CN¹²⁺ at a bond length of 1: a moment bootstrap for the energy, and which identities to add

An electron moves around two fixed nuclei on the z axis: A, of charge 7, at z = −0.5, and B, of charge 6, at z = 0.5. Its distances are a from A and b from B. E is the ground-state energy. In atomic units, without the constant Coulomb energy between A and B,
  H = −∇²/2 + V, with V = −7/a − 6/b.
A large variational calculation gives E ≈ −30.5451 (computed), and the continuum starts at 0. The task is to prove a lower bound without a basis set.

Use the prolate spheroidal coordinates λ = a + b and μ = a − b, and let p = λ² − μ², so that λ ≥ 1, −1 ≤ μ ≤ 1 and V = 2μ/p − 26λ/p. The lowest state is unique and has no nodes, so it is a function of λ and μ. With Δ = ∇²,
  |∇λ|² = 4(λ² − 1)/p, |∇μ|² = 4(1 − μ²)/p, ∇λ·∇μ = 0, Δλ = 8λ/p, Δμ = −8μ/p.

Let ψ be the lowest state, ⟨X⟩ the mean of X with weight |ψ|², and g = ∇ ln ψ. For any function f, ⟨f(H − E)⟩ = 0, which after integrating by parts reads
  ⟨f|g|²/2 + f(V − E) − Δf/4⟩ = 0.
For any vector field Y, integrating by parts gives
  ⟨Y·g + div Y/2⟩ = 0,
where div(h∇v) = ∇h·∇v + hΔv. Here Y and ∇f must stay bounded near the charges, have no jumps, and grow at most like a power, so that no boundary term is left. The bootstrap keeps a few of these identities, forgets that they come from a wave function, and allows any probability distribution of the configuration and of g that satisfies them. The bound is the lowest energy of any allowed distribution. An identity that this distribution already satisfies can't improve it alone. One that it violates may not either, if other distributions tie with it. To prove a bound, add the identities with multipliers, so that f and Y become sums. Completing the square in g gives
  ⟨f(V − E) − Δf/4 + div Y/2 − |Y|²/(2f)⟩ ≤ 0, provided that f ≥ 0.
So if the function in these brackets is nowhere negative with E₀ in place of E, then (E − E₀)⟨f⟩ ≥ 0, and E ≥ E₀. “Proved” means that this was verified rigorously for all configurations by Bernstein subdivision. Proved bounds are rounded down, and the gaps and their percentages come from the bounds and E as printed. Limits are for ε → 0⁺, and a vanishing probability can still add to a mean that is large there. The distributions are rounded, so they meet even the kept identities only to within about 3% of their terms.

Each round scans a list of 29 simple identities for single additions, taking each f with its matching Y. It also looks for groups, by adding all the identities up to some degree and, if they gain, dropping the least useful in turn. It sets aside additions that gain too little, are numerically doubtful, or would bring more than 6 new identities or 17 in all. Of the rest it keeps the one with the largest estimate of ln(old gap/new gap)/(n + 1), even if another has a better bound. Here n is the number of identities added, and the gap is to the computed E. Any other additions shown are picked afterwards, and only if their bounds are worse and don't nearly tie. The tests on the distributions also come afterwards, and play no part in the choice.

Start with (1) and (2):
  (1) f = 1: ⟨|g|²⟩/2 + 2⟨μ/p⟩ − 26⟨λ/p⟩ − E = 0.
  (2) Y = ∇λ: ⟨∇λ·g⟩ + 4⟨λ/p⟩ = 0.
With f = 1 and Y = 7∇λ, E ≥ −98 is proved, which leaves a gap of 67 to the computed E.
The allowed distribution with the lowest energy is about this one (computed), which no wave function has:
  probability 1 at λ = 1/ε + 1, μ = 0 (far away, in the midplane), with g = −7∇λ
  probability 14ε at λ = 1, μ = ε − 1 (at A), with g = −7∇λ

Round 1. Some of the candidate identities, tested on this distribution with E = −98:
  (3) Y = ∇μ: ⟨∇μ·g⟩ − 4⟨μ/p⟩ = 0.
    Here the left side is 0 + 28.0 ≈ 28.0.
  (4) Y = μ∇μ: ⟨μ∇μ·g⟩ + 2⟨1/p⟩ − 6⟨μ²/p⟩ = 0.
    Here the left side is 0 + 14.0 − 42.0 ≈ −28.0.
Adding identities to those kept so far would give (computed):
  (3): E ≥ −84
  (4): E ≥ −34
Keep (4). With f = 1 and Y = 3.8∇λ − 3.6μ∇μ, E ≥ −33.8 is proved, which leaves a gap of 3.3.
The allowed distribution with the lowest energy is about this one (computed), which no wave function has:
  probability 1 at λ = 1.14, μ = −0.87 (0.14 from A), with g = −3.8∇λ − 3.13∇μ

Round 2. Some of the candidate identities, tested on this distribution with E = −33.8:
  (5) f = λ: ⟨λ|g|²⟩/2 − 2⟨λ/p⟩ − 26⟨λ²/p⟩ + 2⟨λμ/p⟩ − E⟨λ⟩ = 0.
    Here the left side is 28.2 − 4.2 − 62.3 − 3.7 + 38.5 ≈ −3.5.
  (6) Y = λ∇λ: ⟨λ∇λ·g⟩ + 6⟨λ²/p⟩ − 2⟨1/p⟩ = 0.
    Here the left side is −9.6 + 14.4 − 3.7 ≈ 1.1.
  (7) Y = μ∇λ: ⟨μ∇λ·g⟩ + 4⟨λμ/p⟩ = 0.
    Here the left side is 7.30 − 7.31 ≈ −0.01.
  (8) Y = μ³∇μ: ⟨μ³∇μ·g⟩ + 6⟨μ²/p⟩ − 10⟨μ⁴/p⟩ = 0.
    Here the left side is 3.7 + 8.4 − 10.6 ≈ 1.5.
Adding identities to those kept so far would give (computed):
  (5) and (6): E ≥ −33.7
  (7): no gain (meaning under about 1% of what is left to gain)
  (8): E ≥ −31.8
Keep (8). With f = 1 and Y = 3.67∇λ + (1.7μ³ − 5.06μ)∇μ, E ≥ −31.84 is proved, which leaves a gap of 1.3.
The allowed distribution with the lowest energy is about this one (computed), which no wave function has:
  probability 0.8 at λ = 1.147, μ = −0.77 (0.19 from A), with g = −3.67∇λ − 3.12∇μ
  probability 0.2 at λ = 1.144, μ = −1 (on the axis, 0.072 from A), with g = −3.67∇λ − 3.36∇μ

Round 3. Some of the candidate identities, tested on this distribution with E = −31.84:
  (3) as above.
    Here the left side is −5.62 + 6.00 ≈ 0.38.
  (9) f = μ: ⟨μ|g|²⟩/2 + 2⟨μ/p⟩ − 26⟨λμ/p⟩ + 2⟨μ²/p⟩ − E⟨μ⟩ = 0.
    Here the left side is −19.4 − 3.0 + 44.7 + 2.6 − 26.0 ≈ −1.1.
  (10) f = μ²: ⟨μ²|g|²⟩/2 − 2⟨1/p⟩ + 6⟨μ²/p⟩ − 26⟨λμ²/p⟩ + 2⟨μ³/p⟩ − E⟨μ²⟩ = 0.
    Here the left side is 16.2 − 3.5 + 7.8 − 38.8 − 2.3 + 21.5 ≈ 0.9.
  (11) Y = μ²∇λ: ⟨μ²∇λ·g⟩ + 4⟨λμ²/p⟩ = 0.
    Here the left side is −5.98 + 5.98 ≈ 0.00.
  (7) as above.
    Here the left side is 6.89 − 6.87 ≈ 0.02.
  (12) Y = λ∇μ: ⟨λ∇μ·g⟩ − 4⟨λμ/p⟩ = 0.
    Here the left side is −6.45 + 6.87 ≈ 0.42.
Adding identities to those kept so far would give (computed):
  (10) and (11): E ≥ −31.49
  (3), (7) and (9): E ≥ −31.08
  (12): E ≥ −31.76
  (7): no gain
  (3): E ≥ −31.63
Keep (3), (7) and (9). Leaving one of them out would give, for example (computed):
  (3) and (9) alone: E ≥ −31.63
  (3) and (7) alone: E ≥ −31.63
With f = 1 − 0.47μ and Y = (3.61 − 1.7μ)∇λ + (1.5 − 4.01μ + 0.72μ³)∇μ, E ≥ −31.1 is proved, which leaves a gap of 0.55.
The allowed distribution with the lowest energy is about this one (computed), which no wave function has:
  probability 0.7 at λ = 1.148, μ = −0.75 (0.20 from A), with g = −3.61∇λ − 3.11∇μ
  probability 0.19 at λ = 1.15, μ = −1 (on the axis, 0.075 from A), with g = −3.61∇λ − 3.26∇μ
  probability 0.11 at λ = 1.148, μ = 0.87 (0.14 from B), with g = −3.61∇λ + 2.56∇μ

Round 4. Some of the candidate identities, tested on this distribution with E = −31.1:
  (13) f = μ³: ⟨μ³|g|²⟩/2 − 6⟨μ/p⟩ + 12⟨μ³/p⟩ − 26⟨λμ³/p⟩ + 2⟨μ⁴/p⟩ − E⟨μ³⟩ = 0.
    Here the left side is −10.0 + 6.7 − 10.2 + 25.4 + 2.0 − 12.8 ≈ 1.1.
  (14) Y = μ³∇λ: ⟨μ³∇λ·g⟩ + 4⟨λμ³/p⟩ = 0.
    Here the left side is 3.95 − 3.91 ≈ 0.04.
  (15) f = λ²: ⟨λ²|g|²⟩/2 + 2⟨1/p⟩ − 6⟨λ²/p⟩ − 26⟨λ³/p⟩ + 2⟨λ²μ/p⟩ − E⟨λ²⟩ = 0.
    Here the left side is 30.0 + 3.4 − 13.6 − 67.5 − 2.9 + 41.0 ≈ −9.6.
  (16) Y = λ²∇λ: ⟨λ²∇λ·g⟩ + 8⟨λ³/p⟩ − 4⟨λ/p⟩ = 0.
    Here the left side is −10.4 + 20.8 − 7.9 ≈ 2.5.
  (12) as above.
    Here the left side is −5.23 + 5.12 ≈ −0.11.
  (17) Y = μ²∇μ: ⟨μ²∇μ·g⟩ + 4⟨μ/p⟩ − 8⟨μ³/p⟩ = 0.
    Here the left side is −2.47 − 4.45 + 6.81 ≈ −0.11.
  (5) as above.
    Here the left side is 26.1 − 3.9 − 58.7 − 2.6 + 35.7 ≈ −3.4.
  (6) as above.
    Here the left side is −9.1 + 13.6 − 3.4 ≈ 1.1.
Adding identities to those kept so far would give (computed):
  (13) and (14): E ≥ −30.76
  (15) and (16): no gain
  (12): no gain
  (17): E ≥ −31.03
  (5) and (6): no gain
Keep (13) and (14). Leaving one of them out would give, for example (computed):
  (14) alone: no gain
  (13) alone: E ≥ −31.06
With f = 1 − 0.94μ + 0.53μ³ and Y = (3.58 − 3.37μ + 1.9μ³)∇λ + (2.03 − 4.863μ + 1.71μ³)∇μ, E ≥ −30.76 is proved, which leaves a gap of 0.21.
The allowed distribution with the lowest energy is about this one (computed), which no wave function has:
  probability 0.502 at λ = 1.149, μ = −0.94 (0.10 from A), with g = −3.58∇λ − 3.59∇μ
  probability 0.43 at λ = 1.149, μ = −0.65 (0.25 from A), with g = −3.58∇λ − 3.22∇μ
  probability 0.058 at λ = 1.15, μ = 0.68 (0.24 from B), with g = −3.58∇λ + 1.4∇μ
  probability 0.01 at λ = 1.15, μ = 1 (on the axis, 0.075 from B), with g = −3.58∇λ + 1.9∇μ

Round 5. Some of the candidate identities, tested on this distribution with E = −30.76:
  (6) as above.
    Here the left side is −9.1 + 13.7 − 3.5 ≈ 1.1.
  (17) as above.
    Here the left side is −3.11 − 5.26 + 8.27 ≈ −0.10.
  (15) as above.
    Here the left side is 31.0 + 3.5 − 13.7 − 68.1 − 3.5 + 40.6 ≈ −10.2.
  (11) as above.
    Here the left side is −5.87 + 5.89 ≈ 0.02.
  (5) as above.
    Here the left side is 27.0 − 4.0 − 59.3 − 3.0 + 35.3 ≈ −4.0.
Adding identities to those kept so far would give (computed):
  (6), (15) and (17): E ≥ −30.608
  (11): no gain
  (5) and (6): E ≥ −30.752
Keep (6), (15) and (17). Leaving one of them out would give, for example (computed):
  (15) and (17) alone: E ≥ −30.753
  (6) and (15) alone: E ≥ −30.660
With f = 1 − 0.664μ + 0.016λ² + 0.467μ³ and Y = (3.2672 + 0.335λ − 2.52μ + 1.8μ³)∇λ + (2.13 − 4.3794μ − 0.7μ² + 1.256μ³)∇μ, E ≥ −30.61 is proved, which leaves a gap of 0.065.
The allowed distribution with the lowest energy is about this one (computed), which no wave function has:
  probability 0.467 at λ = 1.224, μ = −0.88 (0.17 from A), with g = −3.62∇λ − 3.55∇μ
  probability 0.24 at λ = 1.028, μ = −0.57 (0.23 from A), with g = −3.6∇λ − 3.18∇μ
  probability 0.18 at λ = 1.083, μ = −0.96 (0.062 from A), with g = −3.59∇λ − 3.68∇μ
  probability 0.081 at λ = 1.709, μ = −0.86 (0.42 from A), with g = −3.68∇λ − 3.47∇μ
  probability 0.019 at λ = 2.4, μ = 1 (on the axis, 0.70 from B), with g = −3.74∇λ + 1.89∇μ
  probability 0.013 at λ = 1, μ = 0.78 (between A and B, 0.11 from B), with g = −3.46∇λ + 1.55∇μ
  probability 0.0057ε at λ = 1 + ε, μ = 1 (at B), with g = −3.52∇λ + 2.07∇μ

Round 6. Some of the candidate identities, tested on this distribution with E = −30.61:
  (12) as above.
    Here the left side is −6.47 + 6.59 ≈ 0.12.
  (18) f = λμ: ⟨λμ|g|²⟩/2 + 2⟨λμ²/p⟩ − 26⟨λ²μ/p⟩ − E⟨λμ⟩ = 0.
    Here the left side is −22.7 + 3.0 + 49.3 − 27.4 ≈ 2.2.
  (19) Y = λμ∇λ: ⟨λμ∇λ·g⟩ + 6⟨λ²μ/p⟩ − 2⟨μ/p⟩ = 0.
    Here the left side is 7.9 − 11.4 + 2.9 ≈ −0.6.
  (10) as above.
    Here the left side is 17.5 − 3.5 + 7.9 − 39.4 − 2.3 + 21.2 ≈ 1.4.
  (5) as above.
    Here the left side is 30.0 − 4.0 − 60.3 − 3.3 + 37.0 ≈ −0.6.
Adding identities to those kept so far would give (computed):
  (12): E ≥ −30.601
  (18) and (19): E ≥ −30.594
  (10): E ≥ −30.592
  (5): E ≥ −30.597
  (19): E ≥ −30.595
Keep (10). With f = 1 − 0.75μ + 0.024λ² + 0.024μ² + 0.463μ³ and Y = (3.2787 + 0.43λ − 2.75μ + 1.7μ³)∇λ + (2.16 − 4.5112μ − 0.5μ² + 1.2634μ³)∇μ, E ≥ −30.594 is proved, which leaves a gap of 0.049.
One more round was tried, but did not end in a better proved bound.

With 13 identities, the gap is 0.072% of the first one, and 0.16% of the binding energy.